H₄³⁺ as a chain of two pairs, lowest δ state: a lower bound from the local energy of a combination of Slater functions

An electron moves around these fixed nuclei, with positions (x, y, z) in bohr:
  1: charge 1 at (0, 0, −12.25)
  2: charge 1 at (0, 0, −5.25)
  3: charge 1 at (0, 0, 5.25)
  4: charge 1 at (0, 0, 12.25)
E is the lowest level that is odd in x and y. In atomic units, without the constant repulsion between the nuclei, H = −∇²/2 + V, where V is the sum over the nuclei of −(charge)/(distance from the nucleus). The lowest such state is χ = xy times a positive function, as it has no nodes beyond those that its symmetry forces. Since ∇²χ = 0, ∇²(χf) = χΔf, where Δf = ∇²f + 2∇χ·∇f/χ.
A variational calculation with many Gaussians gives E ≈ −0.2989 (computed). The task is to prove a lower bound without a basis set.

Terms that are alike share a coefficient, and are written as sums:
  Σ is over all the nuclei
  Σ_A is over nuclei 1 and 4
  Σ_K is over the pairs (1, 2) and (4, 3), 7.0 apart
  Σ_L is over the pair (2, 3), 11 apart
Inside a sum, a is the electron's distance from the first nucleus and b from the second. So |∇a| = 1 and Δa = 6/a, and c = ∇a·∇b is the cosine of the angle between the directions to the two nuclei. Also r² = x² + y² + z².

For a positive function P, which may have cusps but no kink across a surface, the local energy of φ = χP is
  W = Hφ/φ = V − ΔP/(2P).
For any state ψ of this symmetry, integration by parts gives ⟨ψ|H − W|ψ⟩ = ∫|∇ψ − ψ∇φ/φ|²/2 ≥ 0, so E ≥ inf W (Barta's inequality). If P is a linear combination of fixed functions, W ≥ a given bound is one linear constraint on the coefficients for each point, so the best bound comes from linear programs, and needs no integrals. Only a few constraints are active. Adding a multiple of f to P changes W at the rate ((V − W)f − Δf/2)/P. The sum of these rates, weighted by the active constraints' Lagrange multipliers, is the rate at which the best bound starts to change, so it gives the coefficient's sign. The exception is an f that outgrows P far away, as a negative coefficient would then make P negative. Limits are for ε → 0⁺. Where W diverges, the constraint is that its leading coefficient is not negative, and the rates are those of that coefficient. The rates use the printed coefficients. Multipliers and optimized values are only computed. The multipliers add up to 1, apart from those where W diverges, and negligible ones are left out. “Proved” means that P > 0 and W ≥ the bound were verified for all configurations by interval arithmetic on boxes, with 1/r as a coordinate far away, and with each pole bounded through its coefficient. Proved bounds are rounded down, and the gaps and their percentages come from the bounds and E as printed.

Far away, W tends to −k²/2 if P falls off as exp(−kr), so the bound can only approach E if k ≤ √(−2E) ≈ 0.773. Start with equal orbitals on all the nuclei, P = Σ(exp(−0.66a)). At a nucleus, W has a pole with coefficient 1.98/P minus the charge. For one nucleus of each kind:
  nucleus 1: P ≈ 1.010, coefficient 0.960
  nucleus 2: P ≈ 1.011, coefficient 0.958
No pole is negative, and E ≥ −0.387 is proved, which leaves a gap of 0.088 to the computed E. W is lowest at (0, 0, 0), 5.3 from nuclei 2 and 3, which is constraint (1).

Each new term comes from a scan of simple ones, with exponents and constants sized from the variational calculation. Every candidate in turn is added, with all the coefficients roughly optimized, and is set aside if that fails or makes them very large. One of the rest is picked by how close its bound comes to the computed E, with a penalty for a long formula. The other candidates shown are sampled afterwards, favouring those that gain, but leaving out any that beat it or nearly tie. Pairs of the candidates shown are tried too, though some may be skipped. A pair is kept only if it looks clearly better than those tried that include the term picked and have no tiny coefficient. The search also tries dropping a term that it added earlier. These tries are reported only when they are adopted.

Round 1. About 60 candidates are tried for a term βf, including these:
  f = Σ_L((a − b)² exp(−0.33a − 0.33b)), Δf = Σ_L((12(a − b)/a − 1.98(a − b)²/a − 12(a − b)/b − 1.98(a − b)²/b + 4(1 − c) + 0.2178(1 + c)(a − b)²) exp(−0.33a − 0.33b)).
  f = Σ_K(exp(−0.33a − 0.66b)), Δf = Σ_K((−1.98/a − 3.96/b + 0.1089(5 + 4c)) exp(−0.33a − 0.66b)).
  f = Σ_L(exp(−0.33a − 0.33b)), Δf = Σ_L((−1.98/a − 1.98/b + 0.2178(1 + c)) exp(−0.33a − 0.33b)).
  f = Σ_L(ab exp(−0.33a − 0.33b)), Δf = Σ_L((6a/b + 6b/a − 0.66a(4 + c) − 0.66b(4 + c) + 2c + 0.2178ab(1 + c)) exp(−0.33a − 0.33b)). It outgrows P far away, so on its own it needs β ≥ 0.
  f = Σ_K(exp(−0.132a − 0.528b)), Δf = Σ_K((−0.792/a − 3.168/b + 0.017424(17 + 8c)) exp(−0.132a − 0.528b)).
With all the coefficients optimized again:
  f | rate at (1) | best β | bound
  Σ_L((a − b)² exp(−0.33a − 0.33b)) | −2.0 | −0.045 | −0.338
  Σ_K(exp(−0.33a − 0.66b)) | −0.0033 | −0.53 | −0.385
  Σ_L(exp(−0.33a − 0.33b)) | 0.11 | 0.68 | −0.345
  Σ_L(ab exp(−0.33a − 0.33b)) | 0.53 | 0.11 | −0.364
  Σ_K(exp(−0.132a − 0.528b)) | −0.016 | −0.38 | −0.380
Some of their pairs, including the one that looked best, as βf + γg:
  f | g | best β, γ | bound
  Σ_L((a − b)² exp(−0.33a − 0.33b)) | Σ_L(exp(−0.33a − 0.33b)) | −0.048, 0.21 | −0.336
  Σ_L(exp(−0.33a − 0.33b)) | Σ_K(exp(−0.132a − 0.528b)) | 32, 11 | −0.319
  Σ_L(ab exp(−0.33a − 0.33b)) | Σ_K(exp(−0.132a − 0.528b)) | 0.13, 0.048 | −0.363
  Σ_K(exp(−0.33a − 0.66b)) | Σ_L(exp(−0.33a − 0.33b)) | 0.78, 1.1 | −0.337
Keep Σ_L(exp(−0.33a − 0.33b)) and Σ_K(exp(−0.132a − 0.528b)), so that P = Σ(exp(−0.66a)) + β Σ_L(exp(−0.33a − 0.33b)) + γ Σ_K(exp(−0.132a − 0.528b)).
With γ = 10 and β = 30, E ≥ −0.32 is proved, which leaves a gap of 0.021.
At the optimum, the active constraints are:
  (1) (9, 0, 5), 9.0 from nucleus 3: multiplier 0.9
  (2) (4.4, 0, 10.5), 4.7 from nucleus 4: multiplier 0.1

Round 2. About 60 candidates are tried for a term δf, including these:
  f = Σ_L(b² exp(−0.66a) + a² exp(−0.66b)), Δf = Σ_L((14 − 3.96b²/a + 0.4356b² − 2.64bc) exp(−0.66a) + (14 − 3.96a²/b + 0.4356a² − 2.64ac) exp(−0.66b)). It outgrows P far away, so δ ≥ 0.
  f = Σ_K(exp(−0.66b)/(5 + a)), Δf = Σ_K((−3.96/(b(5 + a)) + 0.4356/(5 + a) − 6/(a(5 + a)²) + 1.32c/(5 + a)² + 2/(5 + a)³) exp(−0.66b)).
  f = exp(−0.66√(100 + r²)), Δf = (0.4356r²/(100 + r²) + 0.66r²/((100 + r²)√(100 + r²)) − 4.62/√(100 + r²)) exp(−0.66√(100 + r²)).
  f = Σ_K(a exp(−0.66b)), Δf = Σ_K((6/a − 3.96a/b + 0.4356a − 1.32c) exp(−0.66b)). It outgrows P far away, so δ ≥ 0.
  f = Σ_K((a − b)² exp(−0.33a − 0.33b)), Δf = Σ_K((12(a − b)/a − 1.98(a − b)²/a − 12(a − b)/b − 1.98(a − b)²/b + 4(1 − c) + 0.2178(1 + c)(a − b)²) exp(−0.33a − 0.33b)).
With all the coefficients optimized again:
  f | rates at (1), (2) | weighted sum | best δ | bound
  Σ_L(b² exp(−0.66a) + a² exp(−0.66b)) | 0.27, −0.33 | 0.21 | 0.0050 | −0.3186
  Σ_K(exp(−0.66b)/(5 + a)) | −0.000095, −0.00020 | −0.00011 | −27 | −0.3144
  exp(−0.66√(100 + r²)) | 0.000066, −0.000027 | 0.000057 | 88 | −0.3149
  Σ_K(a exp(−0.66b)) | 0.014, −0.040 | 0.0086 | 0.048 | −0.3190
  Σ_K((a − b)² exp(−0.33a − 0.33b)) | −0.0026, −0.025 | −0.0048 | no gain (meaning under about 1% of what is left to gain)
Keep Σ_K(exp(−0.66b)/(5 + a)), so that P = Σ(exp(−0.66a)) + β Σ_L(exp(−0.33a − 0.33b)) + γ Σ_K(exp(−0.132a − 0.528b)) + δ Σ_K(exp(−0.66b)/(5 + a)).
With δ = −30, γ = 6.5 and β = 16, E ≥ −0.3145 is proved, which leaves a gap of 0.016.

Round 3. About 60 candidates are tried for a term ηf, including these:
  f = Σ_L(exp(−0.132a − 0.528b) + exp(−0.528a − 0.132b)), Δf = Σ_L((−0.792/a − 3.168/b + 0.017424(17 + 8c)) exp(−0.132a − 0.528b) + (−3.168/a − 0.792/b + 0.017424(17 + 8c)) exp(−0.528a − 0.132b)).
  f = Σ_L((a + b) exp(−0.33a − 0.33b)), Δf = Σ_L((6/a − 1.98(a + b)/a + 6/b − 1.98(a + b)/b − 1.32(1 + c) + 0.2178(1 + c)(a + b)) exp(−0.33a − 0.33b)). It outgrows P far away, so η ≥ 0.
  f = Σ_K(exp(−0.66b)/(20 + a)), Δf = Σ_K((−3.96/(b(20 + a)) + 0.4356/(20 + a) − 6/(a(20 + a)²) + 1.32c/(20 + a)² + 2/(20 + a)³) exp(−0.66b)).
  f = Σ_L(exp(−0.33a − 0.33b)/(a + b)), Δf = Σ_L((−1.98/(a(a + b)) − 1.98/(b(a + b)) + 0.2178(1 + c)/(a + b) − 6/(a(a + b)²) − 6/(b(a + b)²) + 1.32(1 + c)/(a + b)² + 4(1 + c)/(a + b)³) exp(−0.33a − 0.33b)).
  f = Σ_K(a exp(−0.66b)). It outgrows P far away, so η ≥ 0.
  f = Σ_L((a² − b²) exp(−2a) + (b² − a²) exp(−2b)), Δf = Σ_L((−20a + 12b²/a + 4a² − 4b² + 8bc) exp(−2a) + (12a²/b − 20b − 4a² + 8ac + 4b²) exp(−2b)).
  f = Σ_A(exp(−0.66a)), Δf = Σ_A((0.4356 − 3.96/a) exp(−0.66a)).
With all the coefficients optimized again:
  f | best η | bound
  Σ_L(exp(−0.132a − 0.528b) + exp(−0.528a − 0.132b)) | 1.2 | −0.3141
  Σ_L((a + b) exp(−0.33a − 0.33b)) | 0.74 | −0.3063
  Σ_K(exp(−0.66b)/(20 + a)) | no gain
  Σ_L(exp(−0.33a − 0.33b)/(a + b)) | −110 | −0.3107
  Σ_K(a exp(−0.66b)) | 0.029 | −0.3137
  Σ_L((a² − b²) exp(−2a) + (b² − a²) exp(−2b)) | −0.021 | −0.3124
  Σ_A(exp(−0.66a)) | −0.24 | −0.3141
Keep Σ_L((a + b) exp(−0.33a − 0.33b)), so that P = Σ(exp(−0.66a)) + β Σ_L(exp(−0.33a − 0.33b)) + γ Σ_K(exp(−0.132a − 0.528b)) + δ Σ_K(exp(−0.66b)/(5 + a)) + η Σ_L((a + b) exp(−0.33a − 0.33b)).
With η = 0.8, δ = −34, γ = 8.2 and β = 2.2, E ≥ −0.3065 is proved, which leaves a gap of 0.0076.

So far, P = Σ(exp(−0.66a)) + 2.2 Σ_L(exp(−0.33a − 0.33b)) + 8.2 Σ_K(exp(−0.132a − 0.528b)) − 34 Σ_K(exp(−0.66b)/(5 + a)) + 0.8 Σ_L((a + b) exp(−0.33a − 0.33b))
gives E ≥ −0.3065. The gap is 2.5% of the binding energy, −E.

The search went further, and tried other values of k. Those steps are left out, as each gained little or was not proved, but they did lead to a better bound. The best one proved is E ≥ −0.3058, which leaves a gap of 0.0069, and comes from
  P = Σ(exp(−0.66a)) + 2.4 Σ_L(exp(−0.33a − 0.33b)) + 8.3 Σ_K(exp(−0.132a − 0.528b)) − 37 Σ_K(exp(−0.66b)/(5 + a)) + 0.8 Σ_L((a + b) exp(−0.33a − 0.33b)) − 0.002 Σ_K((b² − a²) exp(−2b)).